Raising a 2-RDM bound without knowing the answer: the valence electrons of SH²⁺ at 1.85 Å

SH²⁺, with its nuclei 1.85 Å apart along z. We keep 5 electrons in 5 atom-centred combinations of ROHF/cc-pVTZ orbitals of the doublet, and freeze the other 10. They are 1 = s(S), 2 = sp(S→H), 3 = s(H), 4 = px(S), 5 = py(S).

H = Σ h_pq E_pq + ½ Σ (pq|rs)(E_pq E_rs − δ_qr E_ps), where E_pq = a_p†a_q + b_p†b_q, and a and b annihilate up and down electrons. Our bounds are for this finite model, defined by these rounded integrals, with h_pq = h_qp, (pq|rs) = (qp|rs) = (rs|pq) and all others zero. All energies are in millihartree.
h11 = −3355, h22 = −3026, h33 = −2115, h44 = −2926, h55 = −2806, h12 = −198, h13 = −52, h23 = −166
(11|11) = 589, (11|22) = 479, (11|33) = 242, (11|44) = 518, (11|55) = 486, (22|22) = 584, (22|33) = 348, (22|44) = 479, (22|55) = 448, (33|33) = 738, (33|44) = 266, (33|55) = 258, (44|44) = 538, (44|55) = 448, (55|55) = 476
(12|12) = 74, (13|13) = 3, (14|14) = 109, (15|15) = 98, (23|23) = 10, (24|24) = 38, (25|25) = 34, (34|34) = 1, (35|35) = 1, (45|45) = 28
(11|12) = −40, (11|13) = 9, (11|23) = −12, (22|12) = 62, (22|13) = −1, (22|23) = 16, (33|12) = 47, (33|13) = −22, (33|23) = 17, (44|12) = 18, (44|23) = −2, (55|12) = 13, (55|13) = 1, (55|23) = −1
(12|13) = −10, (12|23) = 12, (13|23) = −1, (14|24) = 26, (14|34) = −2, (15|25) = 20, (24|34) = −1, (25|35) = −1

We want a good lower bound on the energy E of the lowest doublet, and will compare with a trial state only at the end. The variational 2-RDM (two-electron reduced density matrix) lower bound, or bootstrap, is a semidefinite program. Its unknowns are the one- and two-body moments (expectation values), and it minimizes ⟨H⟩ under conditions that the true state meets. The moments that it finds, the minimizer, need not be those of any state. They can be taken real, and averaged over spin rotations and the changes of orbitals' signs that leave H unchanged. For an open shell, averaging over rotations makes the program smaller but the bound weaker. We start with the sum rules ⟨N⟩ = 5, ⟨E_pq N⟩ = 5⟨E_pq⟩ and ⟨S²⟩ = ¾, and with ⟨O†O⟩ ≥ 0 for every O that removes two electrons (the P condition), adds two (Q) or moves one (G). At each step we try further conditions, going on to larger ones, up to a limit, if none gains much. We shortlist them by their results, and from that list keep the cheapest that gains at least three quarters as much as the best.

For orbital 1, say, α1 = a1†a1, β1 = b1†b1, α1′ = 1 − α1, n1 = E11, m1 = 2 − n1, q1 = n1 − 1, S1 is its spin, and s1 projects on single occupation. Numbers are computed in floating point unless they are called proved. Proved bounds are rounded outwards. Unproved energies and gains can be off by 1 in their last digit, as we round them so that they add up. Working uses the printed numbers, an expectation value given without working uses the unrounded moments, and a 0 may be a small number rounded.

Step 1. P, Q and G give −11135.175. We show a few of the moments, rounded, in units of 10⁻⁴.
moment | meaning | minimizer
q3 | excess electrons in s(H) | −4837
q2 | excess electrons in sp(S→H) | 4772
n5 | electrons in py(S) | 493
q2q3 | excess electrons in sp(S→H) times excess electrons in s(H) | −5228
m1n5 | holes in s(S) times electrons in py(S) | 660
q3n5 | excess electrons in s(H) times electrons in py(S) | −319
S2·S3 | spin correlation of sp(S→H) and s(H) | −3523
S3·S4 | spin correlation of s(H) and px(S) | −653
S2·S4 | spin correlation of sp(S→H) and px(S) | 500
E32 | an electron from sp(S→H) to s(H) | 8237
E51² | a pair from s(S) to py(S) | −2438
E32² | a pair from sp(S→H) to s(H) | 2057

Erdahl's T1 condition is ⟨O†O + OO†⟩ ≥ 0 for any sum O of products of three annihilators. The three-body terms cancel. T2 is like T1, but for products of a creator followed by two annihilators. The negative eigenvalues of the whole T1 matrix, over spin orbitals, add up to −1147 in those units, with most weight on products of the orbitals 234 (21%), 145 (20%), 135 (11%) and 235 (6%). Those of T2 add up to −4578, led by 3†34 (7%), 4†23 (6%), 1†23 (6%) and 1†14 (5%).

To find the numbered tests, we scan thousands of simple inequalities at the minimizer, and pick a few that it breaks, favouring short ones with a large estimated gain.

(1) X = β4 + α5 − α1′ takes integer values, so X(X − 1) ≥ 0.
⟨½X(X − 1)⟩ = ⟨α1′ − α1′β4 − α1′α5 + β4α5⟩ = 173 − 106 − 165 + 68 = −30, which is impossible.

(2) W = 8 S2·S3 + 3 S3·S4 vanishes unless s(H) has an unpaired electron. If only orbital 2 has one too, W ≥ −6, and if only 4 has, W ≥ −9/4. If both have, W is 11/4 in the quartet and −25/4 or ¾ in the doublets. So W ≥ −(25/4) s3.
⟨(25/4) s3 + 8 S2·S3 + 3 S3·S4⟩ = (25/4)(4735) + 8(−3523) + 3(−653) ≈ −549, which is impossible.

Braces limit O to some orbitals. Three sets in braces give the orbitals for each of O's three factors. Doublet or quartet limits O to that spin.
A condition's cost is its number of Lagrange multipliers: one for an equation or inequality, and r(r + 1)/2 for each spin block with r rows, which makes 1000 for P, Q and G. Its least eigenvalue is that of its matrix at the current minimizer, in the moments' units, with a row for each distinct product of operators. Its gain is the rise in the bound when we add it and solve again.
To search for good orbitals for a type of condition, we estimate the gains of many choices, solve with up to three of the most promising, and list the best. Other candidates may just take the orbitals of a numbered test. In all we solve with 14 conditions, and list 8.
condition | cost | least eigenvalue | gain
(2) alone | 1 | – | 0.177
(1) alone | 1 | – | 0.205
T1 on {4}{5}{1,2,3} | 27 | −110 | 0.785
(1) for every choice of orbitals | 30 | – | 0.205
doublet T2 on {1,2}†{4}{1,2} | 36 | −96 | 1.182
T2 on {1,4} | 39 | −46 | 0.106
quartet T2 on {1,2,3} | 45 | −46 | 1.208
(2) for every choice of orbitals | 60 | – | 0.177
We keep doublet T2 on {1,2}†{4}{1,2}, and the bound rises to −11133.993.

Step 2. From here on we mostly pick moments that have changed a lot, or that a test below depends on.
moment | meaning | last minimizer | minimizer
m1 | holes in s(S) | 345 | 308
n5 | electrons in py(S) | 493 | 511
S1·S4 | spin correlation of s(S) and px(S) | 45 | −23
S2·S5 | spin correlation of sp(S→H) and py(S) | −4 | 5
E21 | an electron from s(S) to sp(S→H) | 160 | 181

The negative eigenvalues of T1 add up to −738, led by 145 (19%), 234 (16%), 123 (10%) and 135 (9%). Those of T2 add up to −3212, led by 3†34 (7%), 1†23 (6%), 4†23 (6%) and 2†23 (6%).

(3) While py(S) holds one electron, the other orbitals have spin 0 or 1, to make ½ in all. Then S5·S = ½(S² + S5² − (S − S5)²) is ¾ or −¼. So S5·S ≤ ¾ s5.
⟨S5·S⟩ = ⟨¾ s5 + S1·S5 + S2·S5 + S3·S5 + S4·S5⟩ = ¾(174) + 4 + 5 + (−28) + 88 = 199.5
⟨¾ s5 − S5·S⟩ = ¾(174) − 199.5 = −69, which is impossible.

(4) This tests the amplitude for moving an electron from s(S) to sp(S→H) with the T2 operators u = b1†a1a3, v = b1†a2a3 and w = b3†a1a3, writing (u,v) for ⟨u†v + vu†⟩.
(u,u) = ⟨α1β1′α3 + α1′β1α3′⟩ = ⟨α1′ − α1′β1′ − α1′α3 + β1′α3⟩ = 154 − 132 − 28 + 28 = 22
(v,v) = ⟨β1′α2α3 + β1α2′α3′⟩ = ⟨1 − β1′ − α2 − α3 + β1′α2 + β1′α3 + α2α3⟩ = 10000 − 154 − 7377 − 2578 + 130 + 28 + 3 = 52
(w,w) = ⟨α1α3β3′ + α1′α3′β3⟩ = ⟨α3 − α1′α3 + α1′β3 − α3β3⟩ = 2578 − 28 + 28 − 214 = 2364
(u,v) = ⟨−a2†a1 + a2†a1β1′ + a2†a1α3⟩ = −91 + 1 + 37 = −53
(u,w) = ⟨b3†b1α1′ − b3†b1α3⟩ = 14 − 67 = −53
(v,w) = ⟨−a2†b3†b1a1⟩ = −127
For O = 17u + 13v + w, (O,O) = 289(22) + 169(52) + 2364 + 442(−53) + 34(−53) + 26(−127) = −11020, which is impossible.

(5) The spin of px(S) can couple to py(S) only while that holds one electron, and S4·S5 is −¾ in a singlet and ¼ in a triplet. So S4·S5 ≤ ¼ s5.
⟨¼ s5 − S4·S5⟩ = ¼(174) − 88 = −44.5, which is impossible.

T2′ extends T2 by letting each of its two squares add its own single annihilators, on any of the same orbitals, to O. We can ask that a few orbitals have a positive reduced density matrix, with only the electron numbers and spins that the other orbitals can complete. Its higher moments are new unknowns, shared with any other condition on those orbitals. A density matrix has a row for each allowed state. Higher moments are chosen to make the least eigenvalue as large as possible, even where kept conditions share them.
We solve with 14 conditions, and list 10.
condition | cost | least eigenvalue | gain
(5) alone | 1 | – | 0.061
(3) alone | 1 | – | 0.024
quartet T2 on {1,2} | 3 | 15 | 0.000
(3) for every choice of orbitals | 5 | – | 0.047
(4) with any coefficients | 6 | −24 | 0.382
T1 on {4}{5}{1,3} | 13 | −68 | 0.228
(5) for every choice of orbitals | 20 | – | 0.061
density matrix of {1,2,3} | 103 | −5.2 | 2.540
doublet T2 on {1,2}†{1,3}{2,3} | 105 | −34 | 0.396
T2′ on {1,3}†{3}{1,2} | 115 | −25 | 0.427
We keep the density matrix of {1,2,3}, and the bound rises to −11131.453.

Step 3.
moment | meaning | last minimizer | minimizer
n5 | electrons in py(S) | 511 | 331
q4 | excess electrons in px(S) | −115 | −23
S2·S4 | spin correlation of sp(S→H) and px(S) | 524 | 430
S3·S4 | spin correlation of s(H) and px(S) | −630 | −516
E32 | an electron from sp(S→H) to s(H) | 8227 | 8244

The negative eigenvalues of T1 add up to −681, led by 145 (19%), 234 (18%), 135 (16%) and 244 (10%). Those of T2 add up to −1965, led by 3†34 (11%), 5†45 (9%), 4†23 (7%) and 2†24 (7%).

(6) X = β2 + β3 + β4 − α2 − α3 takes integer values, so X(X − 1) ≥ 0.
⟨½X(X − 1)⟩ = ⟨α2 + α3 − α2β2 + α2α3 − β2α3 − α2β3 + β2β3 − α2β4 + β2β4 − α3β3 − α3β4 + β3β4⟩ = 7406 + 2567 − 5070 + 8 − 2339 − 2339 + 8 − 3534 + 3821 − 221 − 1469 + 1125 = −37, which is impossible.

(7) Let T = S4 + S5, the spin of px(S) and py(S), and R = S − T. They must couple to spin ½, so T·S = ½(S² + T² − R²) is 0 if T² = 0, and otherwise has these ranges: T² = ¾, −¼ to ¾; T² = 2, −½ to 1. So 3 + T² − 5 T·S ≥ 0.
⟨T²⟩ = ⟨¾ s4 + ¾ s5 + 2 S4·S5⟩ = ¾(9951) + ¾(56) + 2(83) ≈ 7671
⟨T·R⟩ = ⟨S1·S4 + S2·S4 + S3·S4 + S1·S5 + S2·S5 + S3·S5⟩ = −14 + 430 + (−516) + 1 + 17 + (−10) = −92
With T·S = T² + T·R, ⟨3 + T² − 5 T·S⟩ = ⟨3 − 4 T² − 5 T·R⟩ = 30000 − 4(7671) − 5(−92) = −224, which is impossible.

We solve with 27 conditions, and list 12. From a long list like this one we also drop some at random, but never the best of all.
condition | cost | least eigenvalue | gain
(6) alone | 1 | – | 0.079
(7) alone | 1 | – | 0.163
(7) for every choice of orbitals | 10 | – | 0.163
T1 on {4}{1,2}{4,5} | 24 | −66 | 0.258
T2 on {4,5} | 39 | −83 | 0.142
quartet T2 on {2,3,4} | 45 | −71 | 0.275
doublet T2 on {1,2,3}†{4}{1,2,3,4} | 231 | −82 | 0.397
T2 on {1,2,3}†{4}{1,2,3,4} | 276 | −82 | 0.987
T1 on {1,2,3}{2,3,4}{2,3,5} | 461 | −68 | 0.448
density matrix of {1,2,3,4} | 750 | −3.1 | 1.408
all of T1 | 875 | −68 | 0.584
quartet T2 | 1275 | −83 | 0.782
We keep the density matrix of {1,2,3,4}, and the bound rises to −11130.045.

Step 4.
moment | meaning | last minimizer | minimizer
S2·S4 | spin correlation of sp(S→H) and px(S) | 430 | 357
S3·S4 | spin correlation of s(H) and px(S) | −516 | −398
S4·S5 | spin correlation of px(S) and py(S) | 83 | 15
E32 | an electron from sp(S→H) to s(H) | 8244 | 8260
E54² | a pair from px(S) to py(S) | 8 | 0

The negative eigenvalues of T1 add up to −20, led by 135 (69%), 125 (7%), 155 (7%) and 233 (6%). Those of T2 add up to −86, led by 5†45 (36%), 5†35 (10%), 2†15 (9%) and 3†34 (7%).

We solve with 19 conditions, and list 11.
condition | cost | least eigenvalue | gain
density matrices of all pairs | 150 | −6.0 | 0.015
doublet T2 on {1,2,3,5}†{4}{2,3,5} | 300 | −16 | 0.020
quartet T2 on {1,2,3,5} | 300 | −2.7 | 0.010
density matrices of {1,4,5}, {2,3,5}, {2,4,5} and {3,4,5} | 412 | −1.5 | 0.035
T2 on {3,4,5} | 423 | −14 | 0.012
density matrix of {2,3,4,5} | 750 | −0.56 | 0.052
all of T1 | 875 | −2.8 | 0.056
quartet T2 | 1275 | −2.7 | 0.027
T2′ on {2,3,5}†{2,3,5}{2,3,4,5} | 1602 | −16 | 0.020
T2 on {1,2,3,5}†{2,4,5}{1,2,3,5} | 3906 | −16 | 0.028
all of T2 | 9150 | −17 | 0.056
We keep the density matrix of {2,3,4,5}, and the bound rises to −11129.993.

We stop here, as the conditions' gains have become small next to their total so far.

How much is still missing? The bound has risen by 5.182, while the sum of T2's negative eigenvalues, in units of 10⁻⁴, has gone from −4578 to −13. But that sum can't see what T2 itself misses, so a small one doesn't mean a small gap. To know, we need an upper bound.
A configuration lists the number of electrons in each orbital. The upper bound comes from a trial state, here the lowest doublet eigenvector, at −11129.970. Its main configurations, with their weights rounded down, are 22010 50.2%, 21110 46.0%, 20210 2.1%, 02012 0.56%, 01112 0.49%, 20012 0.23%. So the gap was 5.205 and is now 0.023, with over 99% of it closed.

These four additions cost 1639. Leaving out each addition in turn would lose 0.000, 0.000, 0.712 and 0.052. So the density matrix of {1,2,3}, for one, could now be dropped. For comparison, P, Q and G would leave 2.892 with all of T1 at a cost of 875, or 0.055 with all of T2′ at a cost of 10455.

For the member of the multiplet with Sz = S, which S₊ annihilates, instead of the average over rotations, P, Q and G alone would cost 2795 and leave an energy gap of 1.770.

For the conditions that we kept, the Lagrange multipliers write H as a constant plus terms with nonnegative expectation values (a sum-of-squares certificate, too long to print). Rounding them and the trial state, checking in exact arithmetic and rounding the result outwards proves −11129.994 ≤ E ≤ −11129.970.
Evaluating the certificate in the trial state shows where the remaining gap is, rounded so as to add up: 0.001 in P, 0.005 in Q, 0.013 in G and 0.004 in the density matrix of {1,2,3,4}. The other conditions have under 0.001 each.